Lowest level of a polyomino of 14 squares with repulsive, hard and free walls

· A · · · ·
B C · D · ·
E F G H I J
K L M · N ·

In the union of these 14 unit squares, a particle has the energy ∫|∇ψ|² + ∮αψ², so that ∂ψ/∂n + αψ = 0 on the boundary. Here α = 0 (free, or Neumann) along the right of N and the right of J; α = ∞ (hard, ψ = 0) along the top of B, the bottom of H and the right of D; and α = 0.5 on every other wall. Bound the lowest eigenvalue λ, in the continuum. Where is the coarse lower bound's slack?

Bounds are rounded outwards (lower ones down, upper ones up). Gaps come from the printed bounds.

Along a straight run of squares, the energy per unit probability is at least the lowest level of an interval with the same length and end coefficients.

direction | runs | length | α at the ends | level ≥
along x | A | 1 | 0.5, 0.5 | 0.921
along x | BC | 2 | 0.5, 0.5 | 0.426
along x | D | 1 | 0.5, ∞ | 3.373
along x | EFGHIJ | 6 | 0, 0.5 | 0.039
along x | KLM | 3 | 0.5, 0.5 | 0.264
along x | N | 1 | 0, 0.5 | 0.426
along y | ACFL | 4 | 0.5, 0.5 | 0.185
along y | BEK | 3 | 0.5, ∞ | 0.525
along y | DH | 2 | 0.5, ∞ | 1.028
along y | GM, IN | 2 | 0.5, 0.5 | 0.426
along y | J | 1 | 0.5, 0.5 | 0.921

No square's two runs are cheaper than F's, so slicing gives λ ≥ 0.224.

From above, try a piecewise bilinear ψ with these corner values:

 ·  2  1  ·  ·  ·  ·
 0  0  4  0  0  ·  ·
 9 12  9  3  0  0  0
14 17 13  0  0  0  0
11 14 10  7  0  0  ·

Summed over A to N, ∫|∇ψ|² = (40 + 684 + 484 + 36 + 204 + 196 + 592 + 36 + 0 + 0 + 108 + 150 + 508 + 0)/6 = 1519/3 and ∫ψ² = (124 + 1332 + 1636 + 36 + 6186 + 5950 + 1690 + 36 + 0 + 0 + 7110 + 6636 + 2254 + 0)/36 = 16495/18. The integral of ψ² is 807 where α = 0.5. So λ ≤ 16377/16495 ≤ 0.9929.

Hersch's method gives each shared edge its own number p, and adds p∫ψ² over that edge to the energy on one side and −p∫ψ² on the other, which changes nothing in total. Each square then separates into intervals with these Robin coefficients at their ends (α at walls), and λ is at least the lowest square's level. The table gives each interval's two coefficients and its ground state, with rounded constants and coordinates measured within the square, and adds up the exact levels, each rounded down.

square | x ends: ground state | y ends: ground state | level ≥
A | (0.5, 0.5): cos(0.960x − 0.48) | (−0.43, 0.5): sinh(0.376(1−y) + 0.98) | 0.921 − 0.142 = 0.779
B | (0.5, −0.6): cosh(0.643x + 1.0) | (−0.57, ∞): sin(1.09(1−y)) | −0.414 + 1.184 = 0.770
C | (0.6, 0.5): cos(1.00x − 0.54) | (−0.46, 0.43): cosh(0.480(1−y) + 1.5) | 1.004 − 0.231 = 0.773
D | (0.5, ∞): sin(1.84(1−x)) | (−1.54, 0.5): cosh(1.61(1−y) + 0.32) | 3.373 − 2.581 = 0.792
E | (0.5, −0.1): cos(0.555x − 0.73) | (−0.01, 0.57): cos(0.682y + 0.015) | 0.308 + 0.464 = 0.772
F | (0.1, 0.32): cos(0.629x − 0.16) | (−0.02, 0.46): cos(0.612y + 0.033) | 0.395 + 0.374 = 0.769
G | (−0.32, 1.92): sin(0.796(1−x) + 0.39) | (−0.23, 0.5): cos(0.377y + 0.55) | 0.632 + 0.142 = 0.774
H | (−1.92, −0.13): cosh(2.00(1−x) − 0.065) | (∞, 1.54): sin(2.18y) | −4.007 + 4.773 = 0.766
I | (0.13, 0.14): cos(0.514x − 0.25) | (0.07, 0.5): cos(0.711y − 0.098) | 0.264 + 0.505 = 0.769
J | (−0.14, 0): cosh(0.383(1−x)) | (0.5, 0.5): cos(0.960y − 0.48) | −0.147 + 0.921 = 0.774
K | (0.5, −0.08): cos(0.577x − 0.71) | (0.5, 0.01): cos(0.662y − 0.65) | 0.332 + 0.438 = 0.770
L | (0.08, 0.26): cos(0.569x − 0.14) | (0.5, 0.02): cos(0.671y − 0.64) | 0.323 + 0.449 = 0.772
M | (−0.26, 0.5): sin(0.319(1−x) + 0.57) | (0.5, 0.23): cos(0.821y − 0.55) | 0.101 + 0.673 = 0.774
N | (0.5, 0): cos(0.653(1−x)) | (0.5, −0.07): cos(0.587y − 0.71) | 0.426 + 0.344 = 0.770

Hence λ ≥ 0.766, set by H. Subdividing tightens this. Each row below uses the optimal p on its grid for the lower bound, and Rayleigh–Ritz with piecewise biquadratic functions for the upper one. Graded parts grow as 1:3:5:… from both ends.

parts per side | numbers p | functions | lower | upper | gap/upper | time
1 | 16 | 72 | 0.772 | 0.885 | 13% | 10 ms
2 equal | 88 | 258 | 0.791 | 0.869 | 9.0% | 20 ms
4 graded | 400 | 966 | 0.816 | 0.853 | 4.3% | 50 ms
8 graded | 1696 | 3726 | 0.830 | 0.846 | 1.9% | 0.2 s
16 graded | 6976 | 14622 | 0.8370 | 0.8434 | 0.76% | 0.9 s

With undivided squares, the best p makes all 14 levels equal, and their Lagrange multipliers act as probabilities. On the best trial state the 14 inequalities have a total slack of 0.8434 − 0.772 ≈ 0.071. The shares, uncertified, are:

square | multiplier | trial probability | slack
L | 17.3% | 19.1% | 1.0%
F | 17.0% | 17.7% | 1.2%
K | 14.8% | 17.2% | 0.2%
E | 14.4% | 15.6% | 0.9%
M | 11.1% | 9.8% | 27.5%
G | 8.4% | 7.6% | 17.5%
C | 8.2% | 6.7% | 24.3%
B | 3.9% | 3.9% | 8.2%
A | 3.4% | 1.7% | 8.0%
H | 0.7% | 0.4% | 9.9%
D | 0.2% | 0.1% | 0.7%
I | 0.2% | 0.1% | 0.5%
the other two together | 0.4% | 0.1% | 0.1%